Two unequal rooms joined by three doors

The hard box 0 < x < 23, 0 < y < 9 has a thin hard wall at x = 12, open for 0 < y < 1, 2 < y < 5 and 8 < y < 9. Bound the lowest levels of the continuum −∇².

Bounds, including those on the lowest level's shift, are rounded outwards (lower ones down, upper ones up). Gaps, percentages and the shift come from the printed numbers.

Without the wall, the first levels are 610π²/42849 = 0.1405 and 853π²/42849 = 0.1965. With the doors shut, the first is 25π²/1296 = 0.1903859. At energy E, the mode sin qy with q = mπ/9 has κ = √(q² − E), and with unit value at the wall and zero at both ends, its slope drops there by D = κ(coth 12κ + coth 11κ).

Weinstein's method lowers the levels by relaxing ψ = 0 on the wall to the single condition ∫gψ dy = 0. Take g = 3 on (1, 1.25), 3 on (1.25, 1.75), 9 on (1.75, 2), 12 on (5, 5.25), 3 on (5.25, 7.75) and 1 on (7.75, 8), so that G = ∫g sin qy dy = [3 cos(q) + 6 cos(7q/4) − 9 cos(2q) + 12 cos(5q) − 9 cos(21q/4) − 2 cos(31q/4) − cos(8q)]/q. At E = 0.183:

m | κ | D | G | G²/D ≤
1 | 0.24729i | −1.958 | 10.994 | −61.73
2 | 0.5517 | 1.103 | −3.9338 | 14.03
3 | 0.95584 | 1.9117 | 4.8709 | 12.42
4 | 1.329 | 2.658 | 6.623 | 16.51
5 | 1.692 | 3.384 | 0.080 | 0.01
6 | 2.050 | 4.100 | −2.848 | 1.98
7 | 2.4057 | 4.811 | −2.690 | 1.51
8 | 2.7596 | 5.519 | 0.262 | 0.02
9 | 3.1123 | 6.225 | −5.032 | 4.07
10 | 3.4643 | 6.929 | −2.261 | 0.74

The later terms add at most 7.71, for a total of at most −2.73. A negative total means that the constraint removes the one level below E, so λ₁ ≥ 0.183. From above, let ψ solve −∇²ψ = Eψ in each room. Across the doors it is piecewise linear, with 0 at the ends and 0 at 0.5, 4 at 2.5, 6 at 3.5, 5 at 4.5 and 0 at 8.5. Its transform is F = [−8 sin(2q) + 6 sin(5q/2) + 3 sin(7q/2) + 9 sin(9q/2) − 10 sin(5q)]/q². At E = 0.185:

m | κ | D | F | F²D ≤
1 | 0.251303i | −2.619 | 11.6947 | −358.1
2 | 0.5499 | 1.100 | 6.933 | 52.9
3 | 0.9548 | 1.910 | −5.260 | 52.9
4 | 1.3284 | 2.657 | −7.269 | 140.4
5 | 1.6915 | 3.383 | −0.279 | 0.3
6 | 2.050 | 4.100 | 2.961 | 36.0
7 | 2.4053 | 4.811 | 0.595 | 1.8
8 | 2.759 | 5.518 | −0.240 | 0.4
9 | 3.112 | 6.224 | 1.216 | 9.3
10 | 3.464 | 6.928 | 0.619 | 2.7

The later terms add at most 49.3, for a total of at most −12.1. This has the sign of ∫|∇ψ|² − Eψ², so λ₁ ≤ 0.185. With several functions of each kind the sums become matrices, whose negative eigenvalues count the levels. The first row below starts afresh, with a constant g on each piece of wall and a single hat function in each door, and later rows subdivide these, most finely near the wall's tips.

functions g, ψ | λ₁ | λ₂ | λ₃ | λ₄ | λ₁'s gap/shift | time
2, 3 | 0.1805 to 0.1863 | 0.1986 to 0.2003 | 0.355 to 0.379 | 0.4272 to 0.4342 | 91% | 0.1 s
10, 9 | 0.18365 to 0.18440 | 0.1993 to 0.1996 | 0.3679 to 0.3709 | 0.4304 to 0.4314 | 12% | 0.2 s
20, 21 | 0.18391 to 0.18410 | 0.1994 to 0.1995 | 0.3689 to 0.3698 | 0.4307 to 0.4310 | 3.0% | 0.3 s
42, 47 | 0.183993 to 0.184009 | 0.1994 to 0.1995 | 0.3692 to 0.3694 | 0.4308 to 0.4309 | 0.25% | 0.7 s

The shift of λ₁ from the shut room is 0.006376 to 0.006393, and the table divides by the first. That is 13% of what removing the wall would give, with 56% of it open.